Bounds on the lowest ²B₃u and ⁴B₃u levels of LiH₄⁴⁺ (flat bow tie, R = 1.5 bohr)

Three electrons move in the continuum around fixed nuclei: the equilateral triangles Li–H(1)–H(2) and Li–H(3)–H(4), of side R, point in opposite directions from Li, in one plane, with H(1) on the same side as H(3), where R = 1.5. In atomic units Ĥ = h₁ + h₂ + h₃ + 1/r₁₂ + 1/r₁₃ + 1/r₂₃, with h = −∇²/2 − 3/r_Li − 1/r_H(1) − 1/r_H(2) − 1/r_H(3) − 1/r_H(4). Energies omit the nuclear repulsion, 2·1/1.5 + 4·3/1.5 + 2·1/2.598 + 2·1/3 ≈ 10.770. The point group is D2h, with Li at (0, 0, 0) and H(1) at (−1.30, 0.75, 0) and the others placed by symmetry. In each of the sectors ²B₃u (transforming like x) and ⁴B₃u, the levels are E₀ ≤ E₁ ≤ …, with each multiplet counted once. Enclose E₀.

Bounds are rounded outwards (lower ones and ρ down, upper ones up). Percentage gaps come from the printed numbers.

The simplest bound unites the centres. With the hydrogen-like g_A = −∇²/2 − 7/r_A, h = (3/7)g_Li + (1/7)g_H(1) + (1/7)g_H(2) + (1/7)g_H(3) + (1/7)g_H(4), so dropping the repulsion and filling each g's shells gives at least −55.125 for doublets (1s² 2s) and −36.75 for quartets (1s 2s 2p). The states of h below −1.12 are counted by the eigenvalues above 1 of its Birman–Schwinger kernel. Expanding that in 1925 Sturmians, with a bound on the rest, shows that eigenvalue number 31 is at most 0.978, so there are only 30: 8×ag + 5×b₃u + 5×b₂u + 5×b₁u + 2×b₁g + 2×b₂g + 2×b₃g + au. Gaussian orbitals |i⟩ approximate those, and 2×b₂u + 2×b₁u + b₁g + 4×ag + b₂g + b₃u + b₃g more allow for correlation. Bounds on their residuals prove h ≥ Σ eᵢ|i⟩⟨i| − 1.12(1 − P), where P projects on all 42. These are the main ones used below, with their radius about the centre of charge, their mean inverse distance from each kind of centre (which shows where they sit) and their e:

orbital | √⟨r²⟩ | ⟨1/r_Li⟩ | ⟨1/r_H(1)⟩ | e
1ag | 0.579 | 3.00 | 0.67 | −7.174
1b₃u | 1.42 | 0.88 | 0.78 | −4.023
2ag | 1.63 | 0.99 | 0.73 | −3.626
1b₂u | 1.42 | 0.90 | 0.66 | −3.576
1b₁u | 1.4 | 0.94 | 0.57 | −3.294
1b₁g | 1.8 | 0.63 | 0.73 | −2.785
3ag | 1.9 | 0.66 | 0.55 | −2.457
2b₃u | 2.4 | 0.64 | 0.52 | −2.143
4ag | 2.1 | 0.56 | 0.47 | −2.114
3b₃u | 2.7 | 0.43 | 0.45 | −1.606
4b₃u | 2.9 | 0.42 | 0.42 | −1.515

Without repulsion a configuration has its bare energy, the sum of its e. Bazley's projection restores part of the repulsion: by Cauchy–Schwarz, 1/r₁₂ is at least the operator that is (Q r₁₂ Q)⁻¹ on a set Q of orbital pairs and 0 elsewhere. One use of it is to split Ĥ into pairs, as half the sum of hᵢ + hⱼ + 2/rᵢⱼ. Each term is then above −9.780 (³B₃u) as a triplet and −11.355 (¹Ag) as a singlet. That gives (3/4)(−9.780 − 11.355) ≥ −15.852 for doublets, which have on average 3/2 pairs of each kind, and (3/2)(−9.780) ≥ −14.670 for quartets, whose three pairs are all triplets. With the three projected repulsions kept together, a state with an electron outside P is only known to lie above the other two electrons' bound plus that electron's −1.12. That is a ceiling on the bounds, at −12.760 − 1.12 = −13.880 for doublets and −10.465 − 1.12 = −11.585 for quartets. With all pairs in Q, the sectors with the lowest bounds are:

sector | lowest configuration | bare | configurations | E₀ ≥
²B₃u | (1ag)² 1b₃u | −7.174 − 7.174 − 4.023 = −18.371 | 3138 | −15.342
²Ag | (1ag)² 2ag | −7.174 − 7.174 − 3.626 = −17.974 | 3488 | −15.042
²B₂u | (1ag)² 1b₂u | −7.174 − 7.174 − 3.576 = −17.924 | 3255 | −14.893
²B₁u | (1ag)² 1b₁u | −7.174 − 7.174 − 3.294 = −17.642 | 3255 | −14.595
²B₁g | (1ag)² 1b₁g | −7.174 − 7.174 − 2.785 = −17.133 | 2915 | −14.412
⁴B₃u | 1ag 1b₃u 2ag | −7.174 − 4.023 − 3.626 = −14.823 | 1446 | −13.007
⁴B₁g | 1ag 1b₃u 1b₂u | −7.174 − 4.023 − 3.576 = −14.773 | 1396 | −12.768
⁴B₂u | 1ag 2ag 1b₂u | −7.174 − 3.626 − 3.576 = −14.376 | 1484 | −12.512
⁴B₂g | 1ag 1b₃u 1b₁u | −7.174 − 4.023 − 3.294 = −14.491 | 1396 | −12.470
⁴B₁u | 1ag 2ag 1b₁u | −7.174 − 3.626 − 3.294 = −14.094 | 1484 | −12.195

The next bare energies in ²B₃u are (1ag)² 2b₃u at −16.491, (1ag)² 3b₃u at −15.954 and (1ag)² 4b₃u at −15.863. The next bare energies in ⁴B₃u are 1ag 1b₃u 3ag at −13.654, 1ag 1b₂u 1b₁g at −13.535 and 1ag 1b₃u 4ag at −13.311. With Q limited to pairs of the lowest orbitals (36 s in all), the ceiling and the first two levels' bounds are:

orbitals | ²B₃u ceiling | E₀ ≥ | E₁ ≥ | ⁴B₃u ceiling | E₀ ≥ | E₁ ≥
2 | −14.096 | −15.630 | −15.120 | −11.921 | −14.156 | −13.537
3 | −14.040 | −15.570 | −15.064 | −11.871 | −13.537 | −13.121
4 | −14.038 | −15.567 | −15.062 | −11.638 | −13.121 | −12.976
6 | −14.034 | −15.560 | −15.058 | −11.637 | −13.119 | −12.975
9 | −14.025 | −15.518 | −14.512 | −11.612 | −13.086 | −12.607
13 | −14.008 | −15.501 | −14.495 | −11.610 | −13.068 | −11.996
30 | −13.994 | −15.477 | −14.085 | −11.603 | −13.053 | −11.969
36 | −13.980 | −15.443 | −14.055 | −11.591 | −13.032 | −11.947
42 | −13.880 | −15.342 | −13.954 | −11.585 | −13.007 | −11.935

For a normalized ψ of K symmetrized correlated Gaussians, λ = ⟨Ĥ⟩ is an upper bound and r = (Ĥ − λ)ψ is the residual. If λ < ρ ≤ E₁, then (Ĥ − E₀)(Ĥ − ρ) ≥ 0, which gives Temple's E₀ ≥ λ − ‖r‖²/(ρ − λ). Even with half its kinetic energy, h is certified to stay above −13. So with T the electrons' kinetic energy and any s > 0, Ĥ + c ≥ (T + s)/2 for c = 39 + s/2. Dividing the product by Ĥ + c discounts the residual's short wavelengths, and gives the weighted bound E₀ ≥ λ − μ(ρ + c)/(ρ − λ) for a certified μ ≥ 2⟨r|(T + s)⁻¹|r⟩. Both norms are rounded up far enough to cover the rounding of λ.

²B₃u has ρ = −13.954, s = 10 and c = 44:

K | λ | ‖r‖² | μ | Temple's bound | weighted bound | seconds
2 | −14.912 | 36.1 | 0.419 | −52.6 | −28.054 | 0.2
4 | −15.066 | 25.8 | 0.182 | −38.3 | −19.984 | 0.4
8 | −15.137 | 18.7 | 0.0751 | −31.0 | −17.045 | 1.0
16 | −15.173 | 12.0 | 0.0272 | −25.02 | −15.844 | 3.2
32 | −15.185 | 6.40 | 0.00804 | −20.39 | −15.382 | 10
64 | −15.1890 | 3.58 | 0.00210 | −18.09 | −15.2401 | 43
128 | −15.1899 | 1.69 | 0.000496 | −16.56 | −15.2020 | 160

In the last row ρ − λ = 1.2359, so the weighted bound subtracts 0.000496·30.046/1.2359 ≤ 0.0121.

⁴B₃u has ρ = −11.935, s = 10 and c = 44:

K | λ | ‖r‖² | μ | Temple's bound | weighted bound | seconds
2 | −12.719 | 27.6 | 0.352 | −48.0 | −27.116 | 0.2
4 | −12.867 | 19.3 | 0.125 | −33.6 | −17.168 | 0.4
8 | −12.943 | 13.4 | 0.0521 | −26.3 | −14.601 | 1.0
16 | −12.969 | 7.79 | 0.0175 | −20.51 | −13.512 | 3.1
32 | −12.977 | 4.32 | 0.00551 | −17.13 | −13.147 | 11
64 | −12.9800 | 2.49 | 0.00144 | −15.37 | −13.0242 | 45
128 | −12.9806 | 1.30 | 0.000362 | −14.23 | −12.9918 | 170

In the last row ρ − λ = 1.0456, so the weighted bound subtracts 0.000362·32.065/1.0456 ≤ 0.0112.

Here are the lower bounds together. In brackets is each one's gap to the best upper bound, relative to the ionization energy (the ion's ground energy, from a separate trial function, less this level's upper bound: −12.627 + 15.189 = 2.562 for ²B₃u) and the mean electron repulsion (1.740 for ⁴B₃u).

method | ²B₃u | ⁴B₃u
united centres | −55.125 (1559%) | −36.75 (1366%)
bare | −18.371 (124%) | −14.823 (106%)
pairs | −15.852 (26%) | −14.670 (97%)
Bazley, 42 orbitals | −15.342 (5.9%) | −13.007 (1.5%)
Temple | −16.56 (53%) | −14.23 (72%)
weighted | −15.2020 (0.47%) | −12.9918 (0.64%)
E₀ ∈ | [−15.2020, −15.1899] | [−12.9918, −12.9806]

⁴B₃u − ²B₃u is in [2.1981, 2.2214], and the first row whose bound on ⁴B₃u proves that order is "bare". Adding at least 10.769 for the centres puts ²B₃u above −4.433, at least 3.289 above separated ground-state Li⁺ + H + H⁺ + H⁺ + H⁺ (at most −(3 − 5/16)² − 1/2 ≤ −7.722, by a screened 1s² trial function). Adding at least 10.769 for the centres puts ⁴B₃u above −2.223, at least 3.277 above separated ground-state Li²⁺ + H + H + H⁺ + H⁺ (−9/2 − 1/2 − 1/2 = −5.5). The lowest doublet is ²B₃u, as the same methods give ²Ag ≥ −15.042, ²B₂u ≥ −14.893, ²B₁u ≥ −14.595 and at least −14.412 in every other sector. The lowest quartet is ⁴B₃u, as the same methods give ⁴B₁g ≥ −12.768, ⁴B₂u ≥ −12.512, ⁴B₂g ≥ −12.470 and at least −12.195 in every other sector. The last trial functions have these means, which are not bounds (Σ runs over the electrons or their pairs, and equivalent centres are averaged):

state | kinetic energy | r₁₂ | Σ1/rᵢⱼ | Σ1/r_Li | Σ1/r_H(1)
²B₃u | 8.368 | 1.46 | 2.871 | 6.011 | 2.099
⁴B₃u | 7.657 | 2.07 | 1.740 | 4.603 | 2.142